Ising complete graph of five spins with a uniform cavity mode

With Pauli matrices X, Y, Z, and no cut-off on the quanta, whose energy is the unit,
H = h + a†a + gV(a + a†), g = 0.5,
h = 0.25(X₁ + X₂ + X₃ + X₄ + X₅) + 0.25(Z₁Z₂ + Z₁Z₃ + Z₁Z₄ + Z₁Z₅ + Z₂Z₃ + Z₂Z₄ + Z₂Z₅ + Z₃Z₄ + Z₃Z₅ + Z₄Z₅),
V = Z₁ + Z₂ + Z₃ + Z₄ + Z₅.
Enclose the lowest energy E.

Bounds are rounded outwards (lower ones down, upper ones up). Gaps come from the printed numbers.

h has the lowest level −1.509. With |A|² = A†A, dropping |a + gV|² leaves h − 0.25V² ≥ −3.911, where
V² = 5 + 2(Z₁Z₂ + Z₁Z₃ + Z₁Z₄ + Z₁Z₅ + Z₂Z₃ + Z₂Z₄ + Z₂Z₅ + Z₃Z₄ + Z₃Z₅ + Z₄Z₅).
The bound ignores the commutators
C = [h, V] = −0.5i(Y₁ + Y₂ + Y₃ + Y₄ + Y₅),
D = [V, C] = −X₁ − X₂ − X₃ − X₄ − X₅,
C†C = 1.25 + 0.5(Y₁Y₂ + Y₁Y₃ + Y₁Y₄ + Y₁Y₅ + Y₂Y₃ + Y₂Y₄ + Y₂Y₅ + Y₃Y₄ + Y₃Y₅ + Y₄Y₅).

Eigenstates have ⟨[H, Va]⟩ = ⟨(C − V)a − gV²⟩ = 0. Adding cg times this and its adjoint turns the square into |a + g(1 − c)V − gcC|², and leaves h − g²[(1 + c²)V² − c(1 − c)D + c²C†C]. Its lowest level, a lower bound on E for any c, is at least −3.908 at c = 0.01, −3.907 at 0.02, −3.907 at 0.03 and −3.911 at 0.05 (near the best of eleven values tried, 20 ms in all). For c = 0.02 the operator is
h − 0.2501V² + 0.0049D − 0.0001C†C = −1.250625 + 0.2451(X₁ + X₂ + X₃ + X₄ + X₅) − 0.00005(Y₁Y₂ + Y₁Y₃ + Y₁Y₄ + Y₁Y₅ + Y₂Y₃ + Y₂Y₄ + Y₂Y₅ + Y₃Y₄ + Y₃Y₅ + Y₄Y₅) − 0.2502(Z₁Z₂ + Z₁Z₃ + Z₁Z₄ + Z₁Z₅ + Z₂Z₃ + Z₂Z₄ + Z₂Z₅ + Z₃Z₄ + Z₃Z₅ + Z₄Z₅).

The adiabatic bound works with the coordinate q = (a + a†)/2 instead. The zero-point energy of an oscillator of frequency κ gives a†a ≥ (1 − κ²)q² − (1 − κ)/2, and what is left can be minimized at each q. The lowest level of h + qV is concave in q, so it lies above its chords, and its slope is at most 5 in size. At q = 0, ±0.4, …, ±3.2 it is at least −1.509, −1.79, −2.623, −3.982, −5.741, −7.653, −9.611, −11.587, −13.571. With κ = 0.05 the worst piece is 2.245 − 4.94q + 0.9975q² − 0.475, at q ≈ 2.476, so E ≥ −4.347. A finer and wider grid gives −4.345 at κ = 0.05, and a coherent state at q = 2.5 gives E ≤ −3.853.

Ritz gives −1.766 with 1 quantum, −1.975 with 2, −2.604 with 4, −3.562 with 8 and −3.8635 with 16. From below, E ≥ x if every 32×32 pivot Fₙ = h + n − x − (n + 1)g²VFₙ₊₁⁻¹V is positive, where a completed square shows Fₙ ≥ n/2 for large n. With that and Ritz at 38 quanta, E is in [−3.8650579, −3.8650578] (0.1 s). Relative to the shift from h's level (≈ 2.36) the gaps are 1.9% (square), 1.8% (commutator) and 20% (adiabatic).

uncertified means | h | V² | D | C†C
lowest level at c = 0 | 2.00 | 23.64 | 1.32 | 1.08
at c = 0.02 | 2.02 | 23.70 | 1.29 | 1.09
Ritz state, with ⟨a†a⟩ ≈ 6.0 | 2.18 | 24.26 | 0.92 | 1.26

As g varies, with the lower bounds on the left:
g | square | commutator (c) | adiabatic (κ) | E | coherent state
0.125 | −1.542 | −1.533 (0.25) | −1.539 (0.94) | [−1.525, −1.524] | −1.508
0.25 | −1.653 | −1.616 (0.25) | −1.635 (0.75) | [−1.578, −1.577] | −1.508
0.375 | −1.966 | −1.901 (0.2) | −1.934 (0.2) | [−1.753, −1.752] | −1.508
0.5 | −3.911 | −3.907 (0.02) | −4.345 (0.05) | [−3.866, −3.865] | −3.853
0.75 | −11.608 | −11.607 (0.01) | −12.097 (0) | [−11.598, −11.597] | −11.596
1 | −22.523 | −22.523 (0) | −23.018 (0) | [−22.518, −22.517] | −22.517